Whole electrons as constraints: PbH₂⁻ as the Pb–H1 bond stretches, (7e, 6o)

The model geometry is C2v, with these bond lengths in Å: each Pb–H 1.89. Angle: H1–Pb–H2 90°. From there Pb–H1 is set to r = 1.89, 3.8, 4.7 and 6 Å, the pieces moving rigidly. At each point H is the Coulomb Hamiltonian of 7 electrons in the 6 active orbitals of a ²A″ CASSCF/def2-SVP (core potential on Pb) solution, with 9 inner orbitals (6 a′, 3 a″) kept full. This finite model is defined by its integrals in double precision, and its lower bounds say nothing about the continuum.

The active orbitals are rotated to diagonalize their Löwdin population on one side of the bond, A (Pb and H2), assigned to A if that exceeds ½, and made natural within each side. At 6 Å, A has orbitals 1, 2, 3, 4 and 5 of these (Cs labels):
1 (a′): Pb 6s
2 (a′): σ(Pb–H2); H2 1s 55%, Pb 6p 44%
3 (a″): Pb 6pπ
4 (a′): Pb 6p
5 (a′): σ*(Pb–H2); Pb 6p 52%, H2 1s 41%
6 (a′): H1 1s

E(r) is H's lowest doublet eigenvalue, in millihartree (mEh) from −192.996 hartree, and the stretching energy is E(6 Å) − E(1.89 Å). Do the density-matrix lower bounds share out fractions of an electron, and what does it buy to forbid that?

Energy bounds are rounded outwards (lower ones down, upper ones up). The gaps and percentages that follow come from the printed numbers, and are rounded up where marked ≤.

⟨H⟩ is linear in the one- and two-electron density matrices (the moments), so its minimum under conditions that every state obeys is a lower bound, here certified in interval arithmetic. The minimizing moments are called the optimum. With annihilators a, occupations n = a†a and their total N, ⟨B†B⟩ ≥ 0 for any linear combination B of monomials aa (D), a†a† (Q) or a†a (G). For aaa (T1) or a†aa (T2), the three-electron terms cancel in ⟨B†B + BB†⟩ ≥ 0. With S_z = S = 1/2, the sum rules are ⟨X(N↑ − 4)⟩ = ⟨X(N↓ − 3)⟩ = ⟨XS₊⟩ = 0 for X = 1 or a†a.

A count K, meaning a sum of occupations with integer coefficients, has integer eigenvalues, so ⟨(K − j)(K − j − 1)⟩ ≥ 0 for every whole j. This cut is linear in the moments. It says that if ⟨K⟩ has the fractional part f, then K's variance is at least f(1 − f), where G only asks for 0.

Full CI gives a numerically exact trial state Ψ, and a stretching energy of 75.753 mEh. Each lower bound below is followed by its gap to the trial energy, as a share of that. N_A counts the active electrons on A, and is listed by its mean and variance (rounded and uncertified).
r | E ≤ | N_A in Ψ | E ≥ by DQG | its N_A | E ≥ by DQG+T1+T2 | its N_A
1.89 Å | 0.476 | 5.863, 0.361 | −0.644 (1.5%) | 5.863, 0.359 | 0.472 (0.0053%) | 5.863, 0.361
3.8 Å | 64.929 | 5.833, 0.150 | 63.407 (2.0%) | 5.832, 0.151 | 64.919 (0.013%) | 5.833, 0.150
4.7 Å | 74.223 | 5.967, 0.034 | 72.883 (1.8%) | 5.964, 0.036 | 74.217 (0.0079%) | 5.967, 0.034
6 Å | 76.229 | 5.998, 0.002 | 75.176 (1.4%) | 5.998, 0.002 | 76.227 (≤ 0.0027%) | 5.998, 0.002
At 6 Å neither optimum clearly breaks the cut for N_A, but other counts can still be too sharp.

At 6 Å, Ψ has the leading weights |221101⟩ 0.974, |201121⟩ 0.021, |211111⟩ 0.0028, |221002⟩ 0.0016 (digits are occupations), and the mean occupations 2.00, 1.96, 1.00, 1.00, 0.05, 1.00. The DQG optimum has 2.00, 1.95, 1.00, 1.00, 0.05, 1.00. A search over coefficients 0 and ±1 now adds, at first one at a time, cuts that are violated by over 0.001 (n with no arrow counts both spins). Each line describes the optimum under the cuts above it, only the first few are shown, and a sum marked ≈ was taken before rounding. From DQG, each line's cut is the best of up to six tried.

From DQG, where E ≥ 75.176:
K = n₅↓ + n₆↓ − n₅↑ has the mean 0.6798 and the variance 0.2117, below 0.6798×0.3202 = 0.2177 (in Ψ, 0.6660 and 0.2249). Imposing ⟨K(K − 1)⟩ ≥ 0 gives E ≥ 75.195, with 1.8% of the gap closed.
K = n₂ + n₃ + n₅↓ − n₄ − n₆ has the mean 0.9758 and the variance 0.0167, below 0.9758×0.0242 = 0.0236 (in Ψ, 0.9779 and 0.0228). Imposing ⟨K(K − 1)⟩ ≥ 0 gains next to nothing.
K = n₁ + n₂ + n₅ has the mean 3.9967 and the variance 0.0015, below 0.9967×0.0033 = 0.0033 (in Ψ, 4.0000 and 0.0000). Imposing ⟨(K − 3)(K − 4)⟩ ≥ 0 gives E ≥ 75.250, with 7.0% of the gap closed so far.
K = n₂↓ + n₅↓ − n₆↑ has the mean 0.6772 and the variance 0.2172, below 0.6772×0.3228 = 0.2186 (in Ψ, 0.6652 and 0.2244). Imposing ⟨K(K − 1)⟩ ≥ 0 gives E ≥ 75.256, with 7.6% of the gap closed so far.

At 3.8 Å, the orbitals are 1 [Pb 6s, a′], 2 [σ(Pb–H2), a′], 3 [Pb 6pπ, a″], 4 [Pb 6p, a′], 5 [σ*(Pb–H2), a′] and 6 [H1 1s, a′], with the first 5 on A. Ψ has the leading weights |221101⟩ 0.802, |221002⟩ 0.167, |201121⟩ 0.017, |221200⟩ 0.0055, and the mean occupations 2.00, 1.96, 1.00, 0.84, 0.05, 1.17. The DQG optimum has 1.99, 1.95, 1.00, 0.84, 0.05, 1.17.

From DQG, where E ≥ 63.407:
K = n₃ + n₄ + n₆ − n₂ − n₅ has the mean 1.0071 and the variance 0.0042, below 0.0071×0.9929 = 0.0070 (in Ψ, 1.0010 and 0.0062). Imposing ⟨(K − 1)(K − 2)⟩ ≥ 0 gives E ≥ 63.426, with 1.2% of the gap closed.
K = n₅↓ + n₆↓ − n₅↑ has the mean 0.6894 and the variance 0.2109, below 0.6894×0.3106 = 0.2141 (in Ψ, 0.6833 and 0.2183). Imposing ⟨K(K − 1)⟩ ≥ 0 gives E ≥ 63.435, with 1.8% of the gap closed so far.
K = n₁↓ + n₂ + n₅ has the mean 2.9964 and the variance 0.0021, below 0.9964×0.0036 = 0.0036 (in Ψ, 2.9993 and 0.0018). Imposing ⟨(K − 2)(K − 3)⟩ ≥ 0 gives E ≥ 63.499, with 6.0% of the gap closed so far.

The lower bounds after up to 26 such cuts each (at most 12 a round), with the share of each gap that the cut for N_A alone closes, and that all of them close (– if the search found none violated by over 0.001 at the start, or there was no gap):
r | DQG and cuts | N_A alone | all cuts | DQG+T1+T2 and cuts | N_A alone | all cuts
1.89 Å | −0.644 (1.5%) | – | – | 0.472 (0.0053%) | – | –
3.8 Å | 63.500 (1.9%) | – | 6.1% | 64.919 (0.013%) | – | –
4.7 Å | 72.987 (1.6%) | – | 7.8% | 74.217 (0.0079%) | – | –
6 Å | 75.256 (1.3%) | – | 7.6% | 76.227 (≤ 0.0027%) | – | –

At 6 Å, DQG with cuts (17 s, the whole search included) is still looser than DQG+T1+T2 without (4.2 s). In this orbital space the stretching energy is at least 75.176 − 0.476 = 74.7 mEh by DQG, and at least 76.227 − 0.476 = 75.751 by DQG+T1+T2.